Casimir bounds for Fe₁₁ as an 11-site fragment of the face-centred cubic lattice

Sites 1, 2, 4, 9, 10, 11 are Fe³⁺ (s = 5/2); sites 3, 5, 6, 7, 8 are Fe²⁺ (s = 2). H = Σ J Sᵢ·Sⱼ over 24 bonds (model values, cm⁻¹):
J = 40 on 1–4, 1–9, 2–4, 2–10, 9–11, 10–11
J = 20 on 4–9, 4–10
J = 6 on 3–6, 3–9, 5–8, 5–10, 6–9, 7–9, 7–10, 7–11, 8–10
J = −4 on 1–3, 1–6, 1–7, 2–5, 2–7, 2–8, 4–7
Bound E₀, the lowest of its 1.5×10⁸ energies, by splitting H into solvable pieces.

Bounds are rounded outwards (lower ones down, upper ones up). Gaps, the slack and its shares come from the printed numbers.

If H is a sum of pieces, E₀ is at least the sum of their lowest eigenvalues. S(A) sums the spins on the sites A, so S(A)² = Σ s(s+1) + 2Σ Sᵢ·Sⱼ. Two such spins of sizes a and b, coupled to c (written a ⊗ b → c), have S(A)·S(B) = [c(c+1) − a(a+1) − b(b+1)]/2. Images are under the 8 symmetries generated by (5 8) and (1 2)(3 5)(6 8)(9 10).

Minimizing each bond, E₀ ≥ −7×4×2×(5/2) − 6×40×(5/2)×(5/2 + 1) − 2×6×2×(2 + 1) − 7×6×2×(5/2 + 1) − 2×20×(5/2)×(5/2 + 1) = −2956. That would need S₉·S(1,3,4,6,7,11) = −3×8.75 − 3×7 = −47.25, below its minimum −36.25.

A star is a site with some of its neighbours. A linear program shares the couplings among stars:
  6 S₉·S(1,3,4,6,7,11) ≥ −6×(5/2)×(27/2 + 1) = −217.5; likewise S₁₀·S(2,4,5,7,8,11)
  14 S₄·S(1,2,9,10) ≥ −14×(5/2)×(10 + 1) = −385
  6 S₁₁·S(7,9,10) ≥ −6×(5/2)×(7 + 1) = −120
  6 S₁·S(4,9) ≥ −6×(5/2)×(5 + 1) = −90; likewise S₂·S(4,10)
  20 S₄·S(1,2) ≥ −20×(5/2)×(5 + 1) = −300
  28 S₉·S(1,11) ≥ −28×(5/2)×(5 + 1) = −420; likewise S₁₀·S(2,11)
  −4 S₁·S₃ ≥ −4×(5/2)×2 = −20; likewise S₁·S₆, S₂·S₅ and S₂·S₈
  −4 S₁·S₇ ≥ −4×(5/2)×2 = −20; likewise S₂·S₇
  6 S₃·S₆ ≥ −6×2×(2 + 1) = −36; likewise S₅·S₈
  −4 S₄·S₇ ≥ −4×(5/2)×2 = −20
Pairs in several pieces get their full J: 20 + 14 + 6 = 40 on 1–4; 28 + 2×6 = 40 on 1–9, 9–11; 14 + 6 = 20 on 4–9 (and pairs equivalent by symmetry). So E₀ ≥ −2×217.5 − 385 − 120 − 2×90 − 300 − 2×420 − 4×20 − 2×20 − 2×36 − 20 = −2472. No weights do better: ⟨Sᵢ·Sⱼ⟩ = 5 on 1–3, 1–6, 1–7, 2–5, 2–7, 2–8, 4–7; −7.5 on 1–4, 1–9, 2–4, 2–10, 9–11, 10–11; −6 on 3–6, 5–8; −5 on 3–9, 5–10, 6–9, 7–9, 7–10, 7–11, 8–10; −6.25 on 4–9, 4–10 obeys all such inequalities at this energy. But it makes S(1,4,9)² = 26.25 + 2×(−2×7.5 − 6.25) = −16.25, below its minimum 0.75.

Adding triangles and tetrahedra:
  3 S₉·S(1,7,11) ≥ −3×(5/2)×(7 + 1) = −60; likewise S₁₀·S(2,7,11)
  10 S(1,4,9)² ≥ 10×(1/2)×(3/2) = 7.5; likewise S(2,4,10)²
  3 S(3,6,9)² ≥ 3×(1/2)×(3/2) = 2.25; likewise S(5,8,10)²
  20 S₄·S(1,2) ≥ −20×(5/2)×(5 + 1) = −300
  1.5 S(7,9,11)² ≥ 0; likewise S(7,10,11)²
  17 S₉·S(1,11) ≥ −17×(5/2)×(5 + 1) = −255; likewise S₁₀·S(2,11)
  17 S₁₁·S(9,10) ≥ −17×(5/2)×(5 + 1) = −255
  −4 S₁·S₃ ≥ −4×(5/2)×2 = −20; likewise S₁·S₆, S₂·S₅ and S₂·S₈
  −4 S₁·S₇ ≥ −4×(5/2)×2 = −20; likewise S₂·S₇
  −4 S₄·S₇ ≥ −4×(5/2)×2 = −20
Pairs in several pieces get their full J: 2×20 = 40 on 1–4; 20 + 17 + 3 = 40 on 1–9; 2×3 = 6 on 7–9, 7–11; 2×17 + 2×3 = 40 on 9–11 (and pairs equivalent by symmetry). Subtract the squares' s(s+1) terms, 72×8.75 + 15×6 = 720. So E₀ ≥ −2×60 + 2×7.5 + 2×2.25 − 300 − 2×255 − 255 − 4×20 − 2×20 − 20 − 720 = −2025.5. Bicliques such as S(1,9)·S(3,4,6,7) gain nothing.

Any state's mean energy bounds E₀ from above. A collinear state with 4, 9, 10 down frustrates 3–6, 4–7, 4–9, 4–10, 5–8, 7–11 and gives −6×250 − 6×30 − 6×20 + 20 + 2×24 + 30 + 2×125 = −1452. In a coupled state Sᵢ acts as gᵢS(A) (projection theorem), with g = 1 at first. Joining A to B adds the energy K times the product S(A)·S(B), where K = Σ J gᵢgⱼ over the bonds between them:
  Align S(1,2) to 5: g = 1/2.
  Align S(9,10) to 5: g = 1/2.
  S(9,10) with S₁₁, 5 ⊗ 5/2 → 5/2: product (8.75 − 30 − 8.75)/2 = −15, K = 2×40×(1/2) = 40, energy −600; g scales by (30 − 15)/8.75 = 12/7 and −5/7.
  S₃ with S₆, 2 ⊗ 2 → 3: product (12 − 6 − 6)/2 = 0, K = 6, energy 0; g scales by 1/2 and 1/2.
  S(3,6) with S₇, 3 ⊗ 2 → 5: product (30 − 12 − 6)/2 = 6, K = 0, energy 0; g scales by (12 + 6)/30 = 3/5 and 2/5.
  S₅ with S₈, 2 ⊗ 2 → 3: product (12 − 6 − 6)/2 = 0, K = 6, energy 0; g scales by 1/2 and 1/2.
  S(1,2) with S₄, 5 ⊗ 5/2 → 5/2: product (8.75 − 30 − 8.75)/2 = −15, K = 2×40×(1/2) = 40, energy −600; g scales by (30 − 15)/8.75 = 12/7 and −5/7.
  S(1,2,4) with S(5,8), 5/2 ⊗ 3 → 11/2: product (35.75 − 8.75 − 12)/2 = 7.5, K = −2×4×(1/2)×(6/7) = −24/7, energy −180/7; g scales by (8.75 + 7.5)/35.75 = 5/11 and 6/11.
  S(1,2,4,5,8) with S(3,6,7), 11/2 ⊗ 5 → 21/2: product (120.75 − 35.75 − 30)/2 = 27.5, K = −2×4×(3/10)×(30/77) − 2×4×(30/77)×(2/5) − 4×(−25/77)×(2/5) = −128/77, energy −320/7; g scales by (35.75 + 27.5)/120.75 = 11/21 and 10/21.
  S(1…8) with S(9,10,11), 21/2 ⊗ 5/2 → 8: product (72 − 120.75 − 8.75)/2 = −28.75, K = 2×40×(10/49)×(6/7) + 4×6×(1/7)×(6/7) + 2×20×(−25/147)×(6/7) + 2×6×(4/21)×(6/7) + 6×(−5/7)×(4/21) = 600/49, energy −17250/49.
So E₀ ≤ −2×600 − 180/7 − 320/7 − 17250/49 = −79550/49, with S = 8.

method | certified E₀ | relative gap to −1684.0
24 bonds | ≥ −2956.0 | 76%
+ 269 stars | ≥ −2472.0 | 47%
+ 22 triangles and tetrahedra | ≥ −2025.5 | 20%
+ 49 bicliques | ≥ −2025.5 | 20%
+ mixtures of S(A)², S(B)², S(A)·S(B) on pairs, ≤ 6 connected sites, stars or bicliques (0.3 s) | ≥ −1755.4 | 4.2%
SDP, ⟨O†O⟩ ≥ 0 for O linear in the spins (22 moments, <0.1 s) | ≥ −2040.3 | 21%
SDP, O quadratic (448 moments, 0.4 s) | ≥ −1690.9 | 0.41%
collinear | ≤ −1452.0 | 14%
coupled | ≤ −1623.4 | 3.6%
matrix-product state (80 multiplets kept, S = 8, 8 s) | ≤ −1684.0 | 0

Uncertified ⟨Sᵢ·Sⱼ⟩, averaged over images, in the matrix-product state (coupled state in brackets): 3.28 (3.21) on 1–3, −7.35 (−7.50) on 1–4, 4.18 (4.29) on 1–7, −6.72 (−5.03) on 1–9, 0.00 (0.00) on 3–6, −3.55 (−3.52) on 3–9, −3.68 (−3.57) on 4–7, 5.25 (4.19) on 4–9, −4.71 (−4.69) on 7–9, 4.44 (3.91) on 7–11, −7.27 (−7.50) on 9–11. The last split's slack, −1684 + 2025.5 = 341.5, divides among its pieces by how far their means in that state (from unrounded correlations) exceed their minima:
piece | mean | minimum | share with images
10 S(1,4,9)² | 86 | 7.5 | 46%
−4 S₄·S₇ | 15 | −20 | 10%
3 S(3,6,9)² | 19.6 | 2.25 | 10%
17 S₉·S(1,11) | −238 | −255 | 10%
−4 S₁·S₃ | −13.1 | −20 | 8%
1.5 S(7,9,11)² | 12.6 | 0 | 7%
3 S₉·S(1,7,11) | −56.1 | −60 | 2%
17 S₁₁·S(9,10) | −247.3 | −255 | 2%
−4 S₁·S₇ | −16.7 | −20 | 2%
20 S₄·S(1,2) | −294.0 | −300 | 2%
Rounding makes the shares total 99%.